Closed walks for free fermions on a graph of ten sites and 15 bonds

Each site has one fermion mode, and the number of particles is free. Enclose the lowest eigenvalue E₀ of
  (a) H = (−2c₁†c₂ + c₁†c₃ − 2c₂†c₄ + c₂†c₅ − 2c₂†c₆ − 2c₃†c₄ − 2c₃†c₅ − c₃†c₇ − 2c₄†c₇ − 2c₅†c₈ − 2c₅†c₉ + c₆†c₈ − 2c₆†c₉ − c₆†c₁₀ − 2c₉†c₁₀ + h.c.)
  (b) H = (−c₁†c₂ + c₁†c₃ − c₂†c₄ − c₂†c₅ + c₂†c₆ − c₃†c₄ + c₃†c₅ − c₃†c₇ − c₄†c₇ − c₅†c₈ − c₅†c₉ + c₆†c₈ − c₆†c₉ − c₆†c₁₀ − c₉†c₁₀ + h.c.)
  (c) H = (−c₁†c₂ − c₁†c₃ − c₂†c₄ + c₂†c₅ − c₂†c₆ − c₃†c₄ − c₃†c₅ − c₃†c₇ + c₄†c₇ − c₅†c₈ − c₅†c₉ − c₆†c₈ − c₆†c₉ − c₆†c₁₀ + c₉†c₁₀ + h.c.)

Bounds, including intermediate ones, are rounded outwards (lower ones down, upper ones up). Percentages come from the rounded numbers as printed.

(a) Let T be the one-particle matrix. Filling its negative levels gives E₀ = (tr T − S)/2, with S = tr |T|. S is bounded through the traces of powers of T, which are sums over closed walks. Here tr T = 0. Applied to each site's unit vector, T, T² and T³ give
  site 1 (and 8, in another order): (0, −2, 1, 0, 0, 0, 0, 0, 0, 0), (5, 0, 0, 2, −4, 4, −1, 0, 0, 0), (0, −26, 10, 2, 0, 0, −4, 12, 0, −4)
  site 2 (and 5): (−2, 0, 0, −2, 1, −2, 0, 0, 0, 0), (0, 13, 0, 0, 0, 0, 4, −4, 2, 2), (−26, 0, −4, −34, 17, −36, 0, 0, −4, −4)
  site 3 (and 6): (1, 0, 0, −2, −2, 0, −1, 0, 0, 0), (0, 0, 10, 2, 0, 0, 4, 4, 4, 0), (10, −4, −8, −28, −36, −4, −14, 0, 0, −8)
  site 4 (and 9): (0, −2, −2, 0, 0, 0, −2, 0, 0, 0), (2, 0, 2, 12, 2, 4, 2, 0, 0, 0), (2, −34, −28, −8, −4, 0, −26, 0, −12, −4)
  site 7 (and 10): (0, 0, −1, −2, 0, 0, 0, 0, 0, 0), (−1, 4, 4, 2, 2, 0, 5, 0, 0, 0), (−4, 0, −14, −26, −4, −8, −8, −4, −4, 0)
Their squared norms add up to tr T² = 2·5 + 2·13 + 2·10 + 2·12 + 2·5 = 90, tr T⁴ = 2·62 + 2·209 + 2·152 + 2·176 + 2·66 = 1330 and tr T⁶ = 2·956 + 2·3465 + 2·2536 + 2·2860 + 2·1064 = 21762. By Hölder's inequality, √((tr T²)³/tr T⁴) ≤ S ≤ √(n tr T²) for n sites. That is √(90³/1330) ≤ S ≤ √(10·90), or 23.4119 ≤ S ≤ 30.

By the rows' sums of absolute values, every level has a size x between 0 and 7. Sum over the levels a polynomial that is nonnegative there, and whose only odd power is x:
  (x − 3)²(7 − x)(x + 13) = −x⁴ + 118x² − 600x + 819, so S ≤ (−1330 + 118·90 + 819·10)/600 = 437/15 ≤ 29.1334
  (x² − 6x + 7)²(x² + 12x + 43) = x⁶ − 51x⁴ + 1191x² − 3024x + 2107, so S ≤ (21762 − 51·1330 + 1191·90 + 2107·10)/3024 = 5137/189 ≤ 27.1799
Finally, E₀ = −S/2.

Hence −13.5900 ≤ E₀ ≤ −11.7059, a gap of 16% of the upper bound's depth below the spectrum's mean (at 0). Numerically (uncertified) E₀ ≈ −13.1916, so the upper bound has 79% of the slack.

(b) Here tr T = 0. Applied to each site's unit vector, T, T² and T³ give
  site 1 (and 8): (0, −1, 1, 0, 0, 0, 0, 0, 0, 0), (2, 0, 0, 0, 2, −1, −1, 0, 0, 0), (0, −5, 5, 1, 0, 0, 0, −3, −1, 1)
  site 2 (and 5): (−1, 0, 0, −1, −1, 1, 0, 0, 0, 0), (0, 4, −1, 0, 0, 0, 1, 2, 0, −1), (−5, 0, −1, −4, −7, 7, 1, 0, 1, 0)
  site 3 (and 6): (1, 0, 0, −1, 1, 0, −1, 0, 0, 0), (0, −1, 4, 1, 0, 0, 1, −1, −1, 0), (5, −1, −2, −4, 7, −1, −5, 0, 0, 1)
  site 4 (and 9): (0, −1, −1, 0, 0, 0, −1, 0, 0, 0), (0, 0, 1, 3, 0, −1, 1, 0, 0, 0), (1, −4, −4, −2, 1, 0, −4, −1, 1, 1)
  site 7 (and 10): (0, 0, −1, −1, 0, 0, 0, 0, 0, 0), (−1, 1, 1, 1, −1, 0, 2, 0, 0, 0), (0, 1, −5, −4, 0, 1, −2, 1, 1, 0)
So tr T² = 2·2 + 2·4 + 2·4 + 2·3 + 2·2 = 30, tr T⁴ = 2·10 + 2·23 + 2·21 + 2·12 + 2·9 = 150 and tr T⁶ = 2·62 + 2·142 + 2·122 + 2·57 + 2·49 = 864. By Hölder's inequality, √(30³/150) ≤ S ≤ √(10·30), or 13.4164 ≤ S ≤ 17.3206.

Now x ≤ 4:
  (2x − 3)²(4 − x)(x + 7) = −4x⁴ + 139x² − 363x + 252, so S ≤ (−4·150 + 139·30 + 252·10)/363 = 2030/121 ≤ 16.7769
  (2x² − 7x + 5)²(4x² + 28x + 59) = 16x⁶ − 272x⁴ + 2211x² − 3430x + 1475, so S ≤ (16·864 − 272·150 + 2211·30 + 1475·10)/3430 ≤ 15.7738
  x(x − 2)²(4 − x)(x² + 8x + 18) = −x⁶ + 26x⁴ − 232x² + 288x, so S ≥ (864 − 26·150 + 232·30)/288 = 109/8 = 13.625
Finally, E₀ = −S/2.

Hence −7.8869 ≤ E₀ ≤ −6.8125, a gap of 16% of the upper bound's depth below the spectrum's mean (at 0). Numerically E₀ ≈ −7.7317, so the upper bound has 86% of the slack.

(c) Here tr T = 0. Applied to each site's unit vector, T, T² and T³ give
  site 1 (and 8): (0, −1, −1, 0, 0, 0, 0, 0, 0, 0), (2, 0, 0, 2, 0, 1, 1, 0, 0, 0), (0, −5, −5, 1, 0, 0, 2, −1, −1, −1)
  site 2 (and 5): (−1, 0, 0, −1, 1, −1, 0, 0, 0, 0), (0, 4, 1, 0, 0, 0, −1, 0, 0, 1), (−5, 0, 1, −6, 3, −5, −1, 0, 1, 0)
  site 3 (and 6): (−1, 0, 0, −1, −1, 0, −1, 0, 0, 0), (0, 1, 4, −1, 0, 0, −1, 1, 1, 0), (−5, 1, 2, −6, −5, −3, −5, 0, 0, 1)
  site 4 (and 9): (0, −1, −1, 0, 0, 0, 1, 0, 0, 0), (2, 0, −1, 3, 0, 1, 1, 0, 0, 0), (1, −6, −6, 2, 1, 0, 4, −1, −1, −1)
  site 7 (and 10): (0, 0, −1, 1, 0, 0, 0, 0, 0, 0), (1, −1, −1, 1, 1, 0, 2, 0, 0, 0), (2, −1, −5, 4, 0, 1, 2, −1, −1, 0)
So tr T² = 2·2 + 2·4 + 2·4 + 2·3 + 2·2 = 30, tr T⁴ = 2·10 + 2·19 + 2·21 + 2·16 + 2·9 = 150 and tr T⁶ = 2·58 + 2·98 + 2·126 + 2·97 + 2·53 = 864. By Hölder's inequality, √(30³/150) ≤ S ≤ √(10·30), or 13.4164 ≤ S ≤ 17.3206.

Now x ≤ 4:
  (2x − 3)²(4 − x)(x + 7) = −4x⁴ + 139x² − 363x + 252, so S ≤ (−4·150 + 139·30 + 252·10)/363 = 2030/121 ≤ 16.7769
  (2x² − 7x + 5)²(4x² + 28x + 59) = 16x⁶ − 272x⁴ + 2211x² − 3430x + 1475, so S ≤ (16·864 − 272·150 + 2211·30 + 1475·10)/3430 ≤ 15.7738
  x(x − 2)²(4 − x)(x² + 8x + 18) = −x⁶ + 26x⁴ − 232x² + 288x, so S ≥ (864 − 26·150 + 232·30)/288 = 109/8 = 13.625
Finally, E₀ = −S/2.

Hence −7.8869 ≤ E₀ ≤ −6.8125, a gap of 16% of the upper bound's depth below the spectrum's mean (at 0). Numerically E₀ ≈ −7.6503, so the upper bound has 78% of the slack.